Two-sided bounds for a Dirac particle in the soft-core Coulomb potential

In the continuum in three dimensions (ħ = c = 1, unit mass), the radial Dirac equations are G′ + κG/r = (1 + E − V)F and F′ − κF/r = (1 − E + V)G, with V = −2/√(r² + 25). Bound the lowest level above −1 for κ = −1 (1s1/2), κ = −2 (2p3/2) and κ = 1 (2p1/2). Errors are relative to the binding energy 1 − E.

Bounds are rounded outwards (lower ones down, upper ones up). Errors come from the printed numbers.

Eliminating F shows that Q = ∫[(G′ + κG/r)²/(1 + E − V) + (1 − E + V)G²] dr vanishes on an eigenfunction. Its denominator is positive for E > −1, as V ≤ 0. Completing the square with any guess y(r) for −F/G gives Q ≥ ∫(1 + y²)(L − E)G² dr, where L = V + (1 − y² + y′ − 2κy/r)/(1 + y²). So E ≥ inf L. Since Q falls as E rises, any G with Q < 0 at a trial energy under 1 puts a level below it (Talman's minimax). Averages are taken in G². From a simple start, and with coefficients from convex optimization, each step adds the term that does best and can be rounded and proved in interval arithmetic, with near ties going to the shorter formula. A few of the others, picked by rank, are compared with it, using unrounded and uncertified optima. The tables give L at a few radii, the lower bound's error, and the time to round and prove it. Errors are measured from the middle of a validated node count's interval.

Take κ = −1 (1s1/2).
1. With y = 0.15, L = V + (0.9775 + 0.3/r)/1.0225 ≥ 0.71, tightest at r ≈ 3.1.
2. Adding e^(−0.2r) removes 91% of the error. That gain would be 95% as large with r/√(25 + r²) and 39% with r/√(4 + r²). With y = 0.3 − 0.3e^(−0.2r), y′ + 2y/r = 0.6/r + (0.06 − 0.6/r)e^(−0.2r) and L ≥ 0.7411, tightest at r ≈ 3.8.
3. Adding e^(−r) removes 97% of the error. That gain would be 99% as large with r e^(−0.5r) and 52% with r e^(−0.2r). With y = 0.3149 − 0.338e^(−0.2r) + 0.0264e^(−r), y′ + 2y/r = 0.6298/r + 0.0676(r − 10)e^(−0.2r)/r + 0.0264(2/r − 1)e^(−r) and L ≥ 0.744263, tightest at r ≈ 1.0 and 3.2.
4. Adding r/(1 + r) removes 33% of the error. That gain would be 79% as large with r e^(−2r) and 26% with r/(1 + r²). With y = 0.294 − 0.3306e^(−0.2r) + 0.0366e^(−r) + 0.02172r/(1 + r), y′ + 2y/r = 0.588/r + 0.06612(r − 10)e^(−0.2r)/r + 0.0366(2/r − 1)e^(−r) + 0.02172(3 + 2r)/(1 + r)² and L ≥ 0.744295, tightest at r ≈ 3.2 and 7.5.
A node count gives 0.74436055 < E < 0.74436056.
step | L(0.8) | L(2.2) | L(3.9) | L(6.1) | L(10) | error | time
1 | 0.928 | 0.723 | 0.716 | 0.751 | 0.806 | 13% | 20 ms
2 | 0.7628 | 0.7455 | 0.7411 | 0.7442 | 0.7512 | 1.3% | 80 ms
3 | 0.744400 | 0.744358 | 0.744303 | 0.744373 | 0.744735 | 0.038% | 0.2 s
4 | 0.744424 | 0.744361 | 0.744324 | 0.744361 | 0.744834 | 0.026% | 0.4 s
G = r e^(−0.34r) has ⟨V⟩ ≈ −0.305160 and ⟨0.34²/(1.7512 − V)⟩ ≈ 0.056268, whose sum is below −0.2488, so E ≤ 0.7512 (2.7%). G = r e^(−0.606√(r² + 36)) has ⟨V⟩ ≈ −0.311442355 and ⟨(0.606r/√(36 + r²))²/(1.744362 − V)⟩ ≈ 0.055804267, whose sum is below −0.255638, so E ≤ 0.744362 (0.00057%). The Schrödinger equation gives about 0.745044, rest mass included, which these bounds exclude even without the node count.

Take κ = −2 (2p3/2).
1. With y = 0.2, L = V + (0.96 + 0.8/r)/1.04 ≥ 0.793, tightest at r ≈ 5.3.
2. Adding e^(−0.2r) removes 94% of the error. That gain would be 99% as large with r/(4 + r²). With y = 0.27 − 0.27e^(−0.2r), y′ + 4y/r = 1.08/r + 0.054(r − 20)e^(−0.2r)/r and L ≥ 0.8123, tightest at r ≈ 5.9.
3. Adding r/(4 + r²) removes 87% of the error. That gain would be 95% as large with r/√(0.04 + r²). With y = 0.276 − 0.264e^(−0.2r) − 0.066r/(4 + r²), y′ + 4y/r = 1.104/r + 0.0528(r − 20)e^(−0.2r)/r − 0.066(20 + 3r²)/(4 + r²)² and L ≥ 0.81334, tightest at r ≈ 4.0.
A node count gives 0.81349593 < E < 0.81349594.
step | L(2) | L(3.9) | L(6) | L(8.7) | L(10) | error | time
1 | 0.936 | 0.805 | 0.795 | 0.812 | 0.821 | 11% | 20 ms
2 | 0.8254 | 0.8138 | 0.8123 | 0.8128 | 0.8132 | 0.64% | 90 ms
3 | 0.81418 | 0.81335 | 0.81349 | 0.81338 | 0.81340 | 0.084% | 0.2 s
G = r² e^(−0.38r) has ⟨V⟩ ≈ −0.253201 and ⟨0.38²/(1.8167 − V)⟩ ≈ 0.069823, whose sum is below −0.1833, so E ≤ 0.8167 (1.7%). G = r² e^(−0.547√(r² + 36)) has ⟨V⟩ ≈ −0.257653981 and ⟨(0.547r/√(36 + r²))²/(1.813498 − V)⟩ ≈ 0.071151953, whose sum is below −0.186502, so E ≤ 0.813498 (0.0011%).

Take κ = 1 (2p1/2).
1. With y = −1.36/r + 0.17, y′ − 2y/r = 4.08/r² − 0.34/r and L ≥ 0.79, tightest at r ≈ 5.0.
2. Adding e^(−0.2r) removes 99% of the error. That gain would be 96% as large with 1/(2 + r). With y = −1.334/r + 0.2582 − 0.2903e^(−0.2r), y′ − 2y/r = 4.002/r² − 0.5164/r + 0.05806(10 + r)e^(−0.2r)/r and L ≥ 0.81014, tightest at r ≈ 2.0, 3.9 and 7.2.
3. Adding r/(5 + r) removes 48% of the error. That gain would be 88% as large with r e^(−0.1r). With y = −1.324/r + 0.15 − 0.1978e^(−0.2r) + 0.14487r/(5 + r), y′ − 2y/r = 3.972/r² − 0.3/r + 0.03956(10 + r)e^(−0.2r)/r − 0.14487(5 + 2r)/(5 + r)² and L ≥ 0.810213, tightest at r ≈ 4.6 and 9.0.
A node count gives 0.81029190 < E < 0.81029191.
step | L(2) | L(3.7) | L(5.8) | L(8.5) | L(10) | error | time
1 | 0.890 | 0.802 | 0.793 | 0.813 | 0.826 | 11% | 80 ms
2 | 0.81016 | 0.81014 | 0.81017 | 0.81023 | 0.81066 | 0.080% | 0.2 s
3 | 0.810303 | 0.810268 | 0.810252 | 0.810220 | 0.810247 | 0.042% | 0.3 s
G = r² e^(−0.38r) has ⟨V⟩ ≈ −0.253201 and ⟨(3/r − 0.38)²/(1.8135 − V)⟩ ≈ 0.066696, whose sum is below −0.1865, so E ≤ 0.8135 (1.7%). G = r² e^(−0.557√(r² + 36)) has ⟨V⟩ ≈ −0.259365993 and ⟨(3/r − 0.557r/√(36 + r²))²/(1.810297 − V)⟩ ≈ 0.069662344, whose sum is below −0.189703, so E ≤ 0.810297 (0.0027%).

Without the node counts, the best bounds above put E(−2) − E(−1) between 0.06897 and 0.06921, and E(1) − E(−2) between −0.00329 and −0.00304, which fixes the sign of this spin–orbit splitting.